Random springs in a harmonic simple orthorhombic lattice: the zero-point energy

Atoms of mass 1 on the infinite simple orthorhombic lattice have one displacement x each. A site has 2 a-axis bonds, 2 b-axis bonds and 2 c-axis bonds. A bond costs ½K(x_i − x_j)², with K = 4 (a-axis), 1 (b-axis) and 1 (c-axis). Independently, with probability 1/5, each b-axis bond has its stiffness multiplied by 3.
Bound the quantum ground-state energy per atom, e, with ħ = 1.

Bounds and ranges, including those in percent, are rounded outwards (lower ends down, upper ends up). Gaps and other percentages come from the printed bounds.

Let ξ = 1 or 3 be the factor on a b-axis bond's stiffness, so that ξ_k = ⟨ξᵏ⟩ = 1.4, 2.6, 6.2, 17. With D the force-constant matrix in mass-weighted coordinates, e = ½ tr √D per atom. This is 1.66555 to 1.66564 if every ξ = 1, and 1.93724 to 1.93734 if every ξ = 3. It is jointly concave in the ξ's and, as a trace norm, jointly convex in their square roots. By Jensen's inequality, the uniform crystal with ξ = 1.4 gives e ≤ 1.7256, and that with ξ = 1.314 ≤ ⟨√ξ⟩² gives e ≥ 1.7129. Raising one ξ lowers D^(−1/2), and with it the slope of e in any other, so e is also concave in the probability. Two pure domains thus give e ≥ 4/5 × 1.66555 + 1/5 × 1.93724 ≥ 1.7198.

At most μ₀ = 1 mode per atom can have ω > 0. The moments μ_k = tr Dᵏ per atom are sums over closed walks on the springs. Staying on one has the weight K(1/m_i + 1/m_j), and stepping to another at the same atom ±K/m. Using one b-axis bond j times brings a factor ξ_j:
μ₁ = 10 + 2ξ₁ = 12.8
μ₂ = 134 + 40ξ₁ + 4ξ₂ + 2ξ₁² = 204.32
μ₃ = 2020 + 804ξ₁ + 120ξ₂ + 60ξ₁² + 8ξ₃ + 12ξ₁ξ₂ = 3668.48
μ₄ = 32326 + 16160ξ₁ + 2944ξ₂ + 1880ξ₁² + 320ξ₃ + 480ξ₁ξ₂ + 16ξ₄ + 32ξ₁ξ₃ + 18ξ₂² + 4ξ₁²ξ₂ = 70712.224

Now 2e sums ω over the modes, and μ_k sums ω²ᵏ. By Hölder's inequality, e ≤ ½√(μ₀μ₁) ≤ 1.7889 and e ≥ ½√(μ₁³/μ₂) ≥ 1.6018. Polynomials that are nonnegative for ω ≥ 0 and have no odd power beyond ω, summed over the modes, do better:
(ω − 3)²(ω − 4)²(ω² + 14ω + 61) = ω⁶ − 62ω⁴ + 2245ω² − 8232ω + 8784 ≥ 0, so 16464e ≤ 8784μ₀ + 2245μ₁ − 62μ₂ + μ₃, or e ≤ 1.7324.
ω(ω − 3)²(ω − 5)²(79ω³ + 1264ω² + 7201ω + 15360) = 79ω⁸ − 5597ω⁶ + 145549ω⁴ − 2066175ω² + 3456000ω ≥ 0, so 6912000e ≥ 2066175μ₁ − 145549μ₂ + 5597μ₃ − 79μ₄, or e ≥ 1.6861.

Such polynomials with n double roots need the moments up to μ_2n, and the best roots are Gauss nodes. The moments are exact, from an expansion in the fluctuations of ξ with the listed number of terms.
n | μ_2n/μ_(2n−1) | terms | e ≥ | e ≤ | gap/upper bound | seconds from n − 1 to n
2 | 19.3 | 76 | 1.695 | 1.730 | 2.0% | 0.003
3 | 20.9 | 448 | 1.7136 | 1.7241 | 0.61% | 0.006
4 | 22.0 | 2484 | 1.7184 | 1.7227 | 0.25% | 0.02
5 | 22.8 | 13372 | 1.72013 | 1.72222 | 0.12% | 0.07
6 | 23.4 | 70904 | 1.72089 | 1.72203 | 0.066% | 0.5
8 | 24.2 | 1941894 | 1.72147 | 1.72189 | 0.024% | 14
In all, 1.72147 ≤ e ≤ 1.72189.

The random mixture lies 0.08% to 0.12% above two pure domains. At other probabilities, with n = 7:
probability | μ₁ | μ₂ | e ≥ | e ≤ | excess over domains
0.1 | 12.4 | 192.08 | 1.69330 | 1.69396 | 0.02% to 0.08%
0.25 | 13 | 210.5 | 1.73516 | 1.73583 | 0.09% to 0.14%
0.5 | 14 | 242 | 1.80375 | 1.80442 | 0.12% to 0.17%
0.75 | 15 | 274.5 | 1.87094 | 1.87160 | 0.08% to 0.13%
0.9 | 15.6 | 294.48 | 1.91062 | 1.91126 | 0.02% to 0.07%